A strict-correlation bound on the ground state of three electrons hopping on 10 sites of a triangular lattice

A finite lattice model has three spin-½ electrons, at most two per site. Along two unit vectors at 60°, the sites are A (2,0), B (3,0), C (1,1), D (2,1), E (3,1), F (4,1), G (0,2), H (1,2), J (2,2), K (3,2):

    A B
   C D E F
  G H J K

The Coulomb pair energy 100/r is rounded to w = 100, 58, 50, 38, 33, 28 at squared distances r² = 1, 3, 4, 7, 9, 13. A pair on one site has w = 150. A trap 20r² around D gives the rounded site energies v = A 20, B 20, C 20, D 0, E 20, F 80, G 60, H 20, J 20, K 60. With n_i counting the particles on site i, the Hamiltonian is Ĥ = T + Σ v_i n_i + W, where W is the total repulsion and T hops with amplitude −t = −10 along the bonds AB, AC, AD, BD, BE, CD, CG, CH, DE, DH, DJ, EF, EJ, EK, FK, GH, HJ, JK. E₀ is its lowest eigenvalue.

Bounds are rounded outwards (lower ones down, upper ones up). Gaps come from the printed numbers.

The pair energies are
    A   B   C   D   E   F   G   H   J   K
A 150 100 100 100  58  38  50  58  50  38
B     150  58 100 100  58  38  50  58  50
C         150 100  50  33 100 100  58  38
D             150 100  50  58 100 100  58
E                 150 100  38  58 100 100
F                     150  28  38  58 100
G                         150 100  50  33
H                             150 100  50
J                                 150 100
K                                     150

Upper bounds. Without hopping, a best configuration (list of occupied sites) is AEH, with repulsion 58 + 58 + 58 = 174 and site energy 60, so E₀ ≤ 234. A trial vector from diagonalizing 450 states of least |S_z| gives E₀ ≤ 182.91, with ⟨n⟩ = A 0.43, B 0.32, C 0.38, D 0.23, E 0.39, F 0.11, G 0.22, H 0.37, J 0.24, K 0.29 (rounding makes them total 2.98). Gaps are relative to the 51.09 that hopping gains.

Lower bounds. For any potential u, Ĥ = (T + Σ (v_i + u_i) n_i) + (W − Σ u_i n_i). The first part describes free fermions, and is at least the sum of its lowest filled levels, which are rounded down here. The second is classical, and is at least its minimum over the 210 configurations.
1. Take u = 0. The filled levels sum to −2·25.44 + 6.28 = −44.60. The classical minimum is 116, at AFG. So E₀ ≥ 71.40 (gap 218%).
2. Take u = −v, which leaves bare hopping. The filled levels sum to −2·39.82 − 22.57 = −102.21. The classical minimum is 174 + 60 = 234, at AEH (tied with BCJ). So E₀ ≥ 131.79 (gap 100%).
3. Take the mean field of the trial occupations, Σ_{j≠i} w_ij ⟨n_j⟩ + 75⟨n_i⟩, rounded and shifted: u = (39, 44, 51, 96, 53, 0, 9, 48, 56, 13). The filled levels sum to 2·33.98 + 49.42 = 117.38. The classical minimum is 174 − 151 = 23, at BCJ. So E₀ ≥ 140.38 (gap 83%).
4. Maximize over u, which is Kohn–Sham theory with the strictly correlated functional, and round: u = (35, 37, 50, 89, 52, 0, 3, 43, 43, 13). The filled levels sum to 2·28.87 + 46.31 = 104.05. The classical minimum is 174 − 130 = 44, at AEH (tied with BCJ, CDF, CDK, DFG and DGK). So E₀ ≥ 148.05 (gap 68%).

Before u is rounded, mixtures of the free ground states and of the classical minima share one density, A 0.38, B 0.35, C 0.36, D 0.26, E 0.38, F 0.07, G 0.26, H 0.38, J 0.35, K 0.19 (uncertified; rounding makes them total 2.98). The gap of 34.86 has two sources: the trial vector lies 11.61 above step 4's sum of levels and 23.25 above its classical minimum. Eight of the vector's likeliest configurations are
configuration | repulsion W | Σu | W − Σu above its minimum | probability
AEH | 58 + 58 + 58 = 174 | 130 | 0 | 0.094
BCJ | 58 + 58 + 58 = 174 | 130 | 0 | 0.053
AHK | 58 + 38 + 50 = 146 | 91 | 11 | 0.051
BCK | 58 + 50 + 38 = 146 | 100 | 2 | 0.041
AEG | 58 + 50 + 38 = 146 | 90 | 12 | 0.039
BHK | 50 + 50 + 50 = 150 | 93 | 13 | 0.031
ACE | 100 + 58 + 50 = 208 | 137 | 27 | 0.030
BCE | 58 + 100 + 50 = 208 | 139 | 25 | 0.026

Changing the hopping, with u optimized anew and each gap relative to that hopping's gain:
t | E₀ ≥, with u = 0 | E₀ ≥, best u | E₀ ≤ | gap
2 | 130.4 | 220.68 | 232.03 | 576%
5 | 113.1 | 194.94 | 220.00 | 179%
10 | 71.4 | 148.05 | 182.91 | 68%
20 | −22.8 | 50.22 | 90.20 | 28%
50 | −321.8 | −250.83 | −209.30 | 9.4%
200 | −1849.7 | −1778.86 | −1737.63 | 2.1%